From D towards DQG, one inequality at a time: sextet CrBr at 3.4 Å, (7e, 7o)

The bond is stretched from 2.34 to 3.4 Å. H is the Coulomb Hamiltonian of 7 electrons in the 7 natural orbitals of a ⁶A₁ CASSCF/cc-pVDZ solution, with 26 inner orbitals (13 a₁, 1 a₂, 6 b₁, 6 b₂) kept full. This finite model is defined by its integrals in double precision, and its lower bounds say nothing about the continuum.

Orbitals (C2v labels; outer means beyond the valence shells):
1 (a₁): Br 4pσ
2 (a₁): Cr 3dσ
3 (a₁), 4 (a₂): Cr 3dδ
5 (b₁), 6 (b₂): Cr 3dπ
7 (a₁): partly outer σ

The determinant Φ with occupations |2111110⟩ and unpaired spins up lies at −3615.7633 hartree. E is H's lowest sextet eigenvalue, in millihartree (mEh) from there, and −E will be called the correlation energy. Starting from the D lower bound, how much does each short violated inequality of type Q or G buy?

Energy bounds are rounded outwards (lower ones down, upper ones up). The gaps and percentages that follow come from the printed numbers, and are rounded up where marked ≤.

⟨H⟩ is linear in the one- and two-electron density matrices (the moments), so its minimum under conditions that every state obeys is a lower bound, here certified in interval arithmetic. The minimizing moments are called the optimum. With annihilators a, occupations n = a†a and their total N, ⟨B†B⟩ ≥ 0 for any linear combination B of monomials aa (D), a†a† (Q) or a†a (G). With S_z = S = 5/2, the sum rules are ⟨X(N↑ − 6)⟩ = ⟨X(N↓ − 1)⟩ = ⟨XS₊⟩ = 0 for X = 1 or a†a.

Full CI (18 ⁶A₁ functions) gives a state Ψ with the leading weights |2111110⟩ 0.989, |0111112⟩ 0.010, |1111111⟩ 0.00080 and occupations 1.979, 1.000, 1.000, 1.000, 1.000, 1.000, 0.021. Ψ proves E ≤ −8.6069 and is numerically exact, so a lower bound's gap to that is its own slack. D gives E ≥ −2434.7, a gap of 28188% of the correlation energy, and DQG gives E ≥ −8.6070 (≤ 0.0012%, in 0.4 s). Each step below finds a few monomials that expose a violation in the last optimum, imposes the condition on all their combinations (a small block of its matrix), and minimizes again. Progress is given as a share of the way from D to DQG. Moments are uncertified, and those of the D optimum include the occupations 3.293, 0.000, 1.750, 1.750, 0.000, 0.000, 0.206.

Step 1. The optimum violates G on orbitals 1 [Br 4pσ] and 4 [Cr 3dδ]. For B = a†₁↑a₄↑, B†B = (1−n₁↑)n₄↑ = n₄↑ − n₁↑n₄↑ has the mean 0.011 in Ψ, but −5.560 in that optimum. Then E ≥ −2434.7, with no visible gain.

Step 2. The optimum violates G on orbitals 1 [Br 4pσ] and 3 [Cr 3dδ]. For B = a†₃↑a₁↑, B†B = n₁↑(1−n₃↑) = n₁↑ − n₁↑n₃↑ has the rounded mean 0.000 in Ψ, but −11.295 in that optimum. Then E ≥ −2411.1, up by 23.6, and 1.0% of the way.

Step 3. The optimum violates G on orbitals 1 [Br 4pσ] and 6 [Cr 3dπ]. For B = a†₁↑a₆↑, B†B = (1−n₁↑)n₆↑ = n₆↑ − n₁↑n₆↑ has the mean 0.011 in Ψ, but −4.430 in that optimum. Then E ≥ −2411.1, with no visible gain.

Step 4. The optimum violates G on orbitals 1 [Br 4pσ] and 5 [Cr 3dπ]. For B = a†₁↑a₅↑, B†B = (1−n₁↑)n₅↑ = n₅↑ − n₁↑n₅↑ has the mean 0.011 in Ψ, but −8.861 in that optimum. Then E ≥ −2375.1, up by 36.0, and 2.5% of the way.

Step 5. The optimum violates G on orbitals 1 [Br 4pσ] and 2 [Cr 3dσ]. For B = a†₁↑a₂↑, B†B = (1−n₁↑)n₂↑ = n₂↑ − n₁↑n₂↑ has the mean 0.011 in Ψ, but −8.856 in that optimum. Then E ≥ −1497.3, up by 877.8, and 39% of the way.

Step 6. The optimum violates G on orbitals 4 [Cr 3dδ] and 7 [partly outer σ]. For B = a†₄↑a₇↑, B†B = (1−n₄↑)n₇↑ = n₇↑ − n₄↑n₇↑ has the rounded mean 0.000 in Ψ, but −8.908 in that optimum. Then E ≥ −1479.8, up by 17.5, and 39% of the way.

Step 7. The optimum violates G on orbitals 6 [Cr 3dπ] and 7 [partly outer σ]. For B = a†₇↑a₆↑, B†B = n₆↑(1−n₇↑) = n₆↑ − n₆↑n₇↑ has the mean 0.989 in Ψ, but −3.340 in that optimum. Then E ≥ −1479.7, up by 0.1, and 39% of the way.

Step 8. The optimum violates G on orbitals 5 [Cr 3dπ] and 7 [partly outer σ]. For B = a†₇↑a₅↑, B†B = n₅↑(1−n₇↑) = n₅↑ − n₅↑n₇↑ has the mean 0.989 in Ψ, but −6.681 in that optimum. Then E ≥ −1447.1, up by 32.6, and 41% of the way.

Step 9. The optimum violates G on orbitals 2 [Cr 3dσ] and 7 [partly outer σ]. For B = a†₇↑a₂↑, B†B = n₂↑(1−n₇↑) = n₂↑ − n₂↑n₇↑ has the mean 0.989 in Ψ, but −6.670 in that optimum. Then E ≥ −1180.7, up by 266.4, and 52% of the way.

Step 10. The optimum violates G on orbitals 5, 6 [Cr 3dπ]. For B = a†₅↑a₆↑, B†B = (1−n₅↑)n₆↑ = n₆↑ − n₅↑n₆↑ has the rounded mean 0.000 in Ψ, but −2.691 in that optimum. Then E ≥ −1175.0, up by 5.7, and 52% of the way.

Some later steps, taken in the same way:
step | type | the block's lowest eigenvalue | E ≥ | of the way | gap over −E
15 | G | −1.5 | −1114.9 | 54% | 12854%
20 | Q | −0.78 | −765.0 | 69% | 8788%
30 | Q | −0.62 | −450.8 | 82% | 5138%
40 | G | −0.67 | −321.6 | 87% | 3637%

At step 10, withdrawing the block of step 1, 2, 3, 4, 5, 6, 7, 8, 9 or 10 would cost 1224.8, 1259.7, 1236.1, 1236.1, 1200.1, 322.3, 304.7, 304.7, 272.1 or 5.7 mEh. After step 40, the whole matrices still have an eigenvalue of −0.84 in Q and −1.7 in G.